Moment hierarchy for a compass-type model on the stacked triangular lattice, K = (−1, −1)

Spins 1/2 with Pauli matrices σ = (X, Y, Z) sit on the infinite stacked triangular lattice (identical layers directly above each other). Its 3D cell has one site (A), and A(1,0,0) is A shifted by (1,0,0) cells. Each cell's four bonds form two symmetry classes:
class 1, K₁ = −1: x-bonds A–A(1,0,0), A–A(0,1,0), A–A(1,−1,0) (in a layer, making sheets)
class 2, K₂ = −1: y-bond A–A(0,0,1) (between layers, making chains)
H = Σ K σᵞᵢσᵞⱼ counts each bond once. Here γ is the bond's own axis. Bound the ground-state energy per site, e.

Bounds and proved ranges are rounded outwards (lower ends down, upper ends up), and a tiny safety margin can shift even round values. Gaps and percentages come from the printed numbers.

Let k₁, k₂ be the means of ⟨σᵞσᵞ⟩ over each class. Then e = −3k₁ − k₂. Squares give a first bound. Products are symmetrized, so that anticommuting strings cancel, and a string outside H is bounded by ±1.
Call A site 0 and A(1,0,0), A(−1,0,0), A(0,1,0), A(0,−1,0), A(1,−1,0), A(−1,1,0), A(0,0,1), A(0,0,−1) sites 1 to 8, with T₁ = X₀X₁+X₀X₂+X₀X₃+X₀X₄+X₀X₅+X₀X₆ and T₂ = Y₀Y₇+Y₀Y₈. For V = −6.19 + T₁ + 0.84 T₂,
  0 ≤ V² = 38.3161 − 12.38 T₁ − 10.3992 T₂ + T₁² + 1.68 T₁T₂ + 0.7056 T₂².
On average T₁ = 6k₁, T₂ = 2k₂, T₁² ≤ 24 + 12k₁, T₁T₂ = 0 and T₂² ≤ 4, so −62.28 k₁ − 20.7984 k₂ ≥ −65.1385.
Multiplying by 0.04808 gives e ≥ −3.13186 + R, with the remainder R = −0.00558 k₁ − 0.00002 k₂ (rounded away from zero). Since k₁ ≤ 1 and k₂ ≤ 1, R ≥ −0.0056. So e ≥ −3.1375.

Any state bounds e from above. These repeat a unit along the given cell vectors, perhaps with commuting or disjoint gates on top, so that interval arithmetic can evaluate them on the infinite lattice.
optimized unit | repeated by | e ≤
one unentangled spin | (1,0,0) (0,1,0) (0,0,1) | −3 + 10⁻⁶
one spin with 4 commuting gates exp(−iθSᶻSᶻ), one a bond, in local axes | (1,0,0) (0,1,0) (0,0,1) | −3.0415
one 16-site cluster | (3,−2,0) (1,2,0) (0,0,2) | −3.0208
one 16-site cluster joined by two 4-site, two 3-site and one 2-site gate | (3,−2,0) (1,2,0) (0,0,2) | −3.0338

The matrix ⟨P†Q⟩ over any list of operators is positive semidefinite in every state. A ground state averaged over symmetries keeps its energy, so entries can be equated under translations and 24 point operations, and many vanish or coincide by spin symmetries and time reversal. Optimizing over the remaining entries, or moments, is a semidefinite program, whose dual certificate is verified in interval arithmetic. The list is centred on A, with 1 included, and reach is the sum of an operator's sites' distances from the centre, in bonds. For example, with A, A(1,0,0), A(0,0,1), A(−1,0,0) as sites 0 to 3, the matrix's real part includes
P \ Q | X₀ | X₁ | X₃ | iZ₀Y₂
X₀ | 1 | k₁ | k₁ | k₂
X₁ | k₁ | 1 | ⟨X₁X₃⟩ | 0
X₃ | k₁ | ⟨X₁X₃⟩ | 1 | 0
iZ₀Y₂ | k₂ | 0 | 0 | 1

rung | operators added (how many) | moments | e ≥ | relative gap to −3.0415 | uncertified k₁, k₂ | seconds
1 | X, Y, Z to reach 1 (27); H's own bond strings to reach 1 (8) | 5 | −3.1242 | 2.7% | 0.96, 0.25 | <0.1
2 | X, Y, Z to reach 4 (567); H's own bond strings to reach 5 (198) | 218 | −3.1242 | 2.7% | 0.96, 0.25 | 0.8
3 | other Pauli strings on bonds to reach 8 (4576) | 330 | −3.0460 | 0.15% | 0.98, 0.09 | 1
4 | products of spins two steps apart to reach 3 (864) | 626 | −3.0441 | 0.085% | 0.98, 0.09 | 2
5 | three-spin products to reach 2 (756) | 725 | −3.0423 | 0.026% | 0.99, 0.09 | 2
6 | products of spins two steps apart to reach 5 (4068); three-spin products to reach 4 (3888) | 1937 | −3.0421 | 0.020% | 0.99, 0.08 | 22
Three-spin products live on connected triples.

Starting from rung 5's −3.0423, each group of operators is either dropped or extended by one shell, and the extensions' gains were used to choose rung 6:
operators | e ≥ if dropped | next reach (how many) | moments | e ≥ if extended
X, Y, Z | −3.0433 | not run | – | –
H's own bond strings | −3.0424 | 6 (252) | 810 | −3.0423
other Pauli strings on bonds | −3.0433 | not run | – | –
products of spins two steps apart | −3.0424 | 4 (2664) | 1102 | −3.0422
three-spin products | −3.0441 | 3 (2106) | 812 | −3.0422

Rung 6 raises the −3.1375 worked out above to −3.0421, with a separate certificate that isn't printed. So −3.0421 ≤ e ≤ −3.0415. Diagonalizing 16 sites with periods (2,−2,−1) (1,2,−1) (1,0,2) gives an uncertified −3.0420. Minimizing and maximizing a mean under rung 5 and e ≤ −3.0415 bounds it too.
symmetry-averaged mean | rung 6, uncertified | best trial state | proved range
k₁ | 0.986 | 0.986 | 0.981 to 0.990
k₂ | 0.085 | 0.083 | 0.074 to 0.097

At other values of K₂, rung 5 and a state with commuting gates, its repeating unit and angles chosen afresh for each row, give these bounds, beside the rung's uncertified means:
K₂ | e ≥ | e ≤ | relative gap | k₁ | k₂
−1.75 | −3.1334 | −3.1262 | 0.23% | 0.95 | 0.16
−1.5 | −3.0968 | −3.0930 | 0.12% | 0.97 | 0.13
−1.25 | −3.0665 | −3.0647 | 0.059% | 0.98 | 0.11
−0.75 | −3.0237 | −3.0233 | 0.013% | 0.99 | 0.06
−0.5 | −3.0105 | −3.0104 | 0.0033% | 1.00 | 0.04
0 | −3.0001 | −2.9999 | 0.0067% | 1.00 | 0.00